9 repelling beads joined by 16 springs

Classical beads a to i move in three dimensions. Each of the springs ab, ac, ad, ai, bc, bd, bg, cd, de, ef, eg, eh, fg, fh, fi, gh has the energy r²/2, and each of the 36 pairs of beads adds 1/r, r being their distance. Springs can cross. Enclose the lowest energy E₀.

Bounds are rounded outwards (lower ones down, upper ones up), the best c down, and energies in other dimensions up. Gaps come from the printed bounds.

For any w > 0, 1/r ≥ m(w) − wr²/2 with m = (3/2)w^(1/3), and equality at w = 1/r³. Giving each pair a weight w leaves Σ m(w) plus a quadratic form in the positions, with the matrix Ω = L − L(w), where L is the springs' graph Laplacian and L(w) that of the weights. So Ω ⪰ 0 proves E₀ ≥ Σ m(w).

Equal weights. The degrees are 4, 4, 3, 4, 4, 4, 4, 3, 2, and det(λ − L) = λ(λ − 4)²(λ − 6)(λ² − 7λ + 9)(λ³ − 11λ² + 35λ − 26). Its lowest nonzero root, 1.0646, must cover the eigenvalue 9w of L(w), so w = 0.1182 (rounded down) and E₀ ≥ 26.50.

Paths. There are 16, 17, 3 pairs at graph distances D = 1, 2, 3. Try w = c/D³. By Cauchy–Schwarz a pair's r² is at most D times the sum of r² along a shortest path, so it loads each spring there by c/D², shared equally among such paths. The loads, divided by c, are
bg de: 1 + 5/4 + (7/6)/9 = 2.3796
ai fi: 1 + 4/4 + (2/3)/9 = 2.0741
ab ad ef fg: 1 + 2/4 + (1/3)/9 = 1.537
bc cd eh gh: 1 + 1/4 + (5/6)/9 = 1.3426
ac fh: 1 + 1/4 + (1/3)/9 = 1.287
bd eg: 1 + 1/4 = 1.25
Loads up to 1 keep Ω ⪰ 0, so c ≈ 0.4202. The unrounded c gives m ≈ 1.1235, 0.5618, 0.3745 and E₀ ≥ 28.65. Testing Ω directly allows c = 0.5704, for 31.72.

Free weights. E is convex in the Gram matrix of the beads, so its minimum in 8 dimensions is easy to find, and its unrounded distances give the best w, here rounded down.
pairs | D | r | w | m
ab ad ef fg | 1 | 1.133 | 0.688 | 1.32420
ac fh | 1 | 1.085 | 0.782 | 1.38195
ai fi | 1 | 1.381 | 0.379 | 1.08552
bc cd eh gh | 1 | 1.100 | 0.751 | 1.36345
bd eg | 1 | 1.012 | 0.964 | 1.48178
bg de | 1 | 1.485 | 0.305 | 1.00970
ae ag bf df | 2 | 2.108 | 0.106 | 0.70989
af | 2 | 2.128 | 0.103 | 0.70313
be dg | 2 | 1.797 | 0.172 | 0.83419
bh ce cg dh | 2 | 2.511 | 0.0631 | 0.59717
bi di ei gi | 2 | 2.050 | 0.116 | 0.73155
ci hi | 2 | 2.450 | 0.068 | 0.61225
ah cf | 3 | 2.911 | 0.0405 | 0.51512
ch | 3 | 3.430 | 0.0247 | 0.43684
Ω has the diagonal 1.108, 0.835, 0.457, 0.835, 0.835, 1.108, 0.835, 0.457, 0.642, and exact elimination finds only the positive pivots 1.11, 0.747, 0.285, 0.266, 0.01, 0.479, 0.01, 0.002. So E₀ ≥ 33.886. Weights of 14 digits (<0.01 s) give 33.903376, and with the best of 150 descents in 3D,
33.903376 ≤ E₀ ≤ 33.903377.

Relative to the upper bound, the gap is 22% with equal weights, 15% with paths, 6.4% with the best c and under 0.0001% with free weights. The relaxed optimum spans 3 dimensions (numerically), with Σx² = 10.4, 3.52, 1.02 along its principal axes. The best energies found in 1D (41.7505) and in 2D (34.7411) obey the same bound.